Stability against breakup of charges (−1, +3, −1, −1) of masses (2, 1, 1, 1)

Four point charges move in continuous three-dimensional space, with H = Σ pᵢ²/2mᵢ + Σᵢ<ⱼ qᵢqⱼ/rᵢⱼ and ħ = 1. Particles 1 to 4 have charges −1, +3, −1, −1 and masses 2, 1, 1, 1. E is the bottom of the spectrum, at zero total momentum, with identical particles symmetric in space. Labels such as 12 name groups of particles. Is there a bound state, and by how much?

All bounds are rounded outwards (lower ones down, upper ones up). Percentages come from the printed numbers and, except the first trial function's, are rounded down.

By the HVZ theorem the continuum starts at the lowest breakup into two fragments. A trial energy proves binding only against lower bounds on those. A fragment with no attraction counts as 0, and a pair with attraction −g/r and ν = 1/mᵢ + 1/mⱼ has −g²/(2ν). Triples are bounded below by a verified local energy (Barta) or by their pairs. Upper bounds come from Gaussians or from their own breakups. Rounded outwards:
12: g = 3, ν = 1.5, energy −3
23, 24: g = 3, ν = 2, energy −2.25
123, 124: [−4.4580, −4.4480], at least 48% below its pair 12
234: [−3.7408, −3.7350], at least 66% below its pair 23

The breakups, up to symmetry, are:
fragments | their charges | energy
123 + 4 | +1, −1 | [−4.4580, −4.4480]
234 + 1 | +1, −1 | [−3.7408, −3.7350]
12 + 34 | +2, −2 | −3
13 + 24 | −2, +2 | −2.25
134 + 2 | −3, +3 | 0
The lowest is 123 + 4. If the lowest breakup has oppositely charged fragments, their 1/r tail binds them. Here every breakup is of that type. So the system is bound whatever a trial function gives.

A first trial function is exp(−Σ aᵢⱼrᵢⱼ²), with a₁₂ = 0.99, a₂₃ = a₂₄ = 0.27 and the rest zero. Its kinetic energy is (3/2)Σaν ≈ (3/2)(0.99 × 1.5 + 2 × 0.27 × 2) ≈ 3.85. Each ⟨1/r⟩ is √(8/(πΩ)), where Ω is the pair's resistance in a network of conductances aᵢⱼ: Ω₁₂ = 1.010, Ω₁₃ = Ω₁₄ = 4.714, Ω₂₃ = Ω₂₄ = 3.704, Ω₃₄ = 7.407. The potential energy is −3 × 1.588 + 2 × 0.7350 − 6 × 0.8292 + 0.5863 ≈ −7.68. The total, about −3.83, is 14% short of −4.4580.

Sums of such Gaussians, symmetrized and with every aᵢⱼ locally optimized as a random search adds terms, under a growing cap on their widths, give in ball arithmetic the upper bounds U. Margins are relative, and rounded down.
Gaussians | U | margin below −4.4580 | below −4.4480 (no proof) | seconds
1 | −4.31 | −3.32% | −3.11% | 0.02
3 | −4.93 | 10.5% | 10.8% | 0.09
8 | −5.08 | 13.9% | 14.2% | 0.4
20 | −5.1223 | 14.9% | 15.1% | 1.2
60 | −5.1283 | 15.0% | 15.2% | 3.2
200 | −5.1287 | 15.0% | 15.3% | 14

U first passes −4.4580 with three Gaussians. The system is bound, by at least 0.670. A separate splitting of H into triples gives E ≥ −5.256, so the binding energy is at most 0.808.

In the last trial state (⟨1/r⟩ is rounded so as to raise the energy, and ⟨r⟩ is uncertified):
pairs | qᵢqⱼ | ⟨1/r⟩ | ⟨r⟩ | ⟨r⟩ of the pair alone
12 | −3 | 1.8941 | 0.804 | 0.750
13, 14 | +1 | 0.93895 | 1.46 | –
23, 24 | −3 | 1.1967 | 1.31 | 1.00
34 | +1 | 0.72745 | 1.84 | –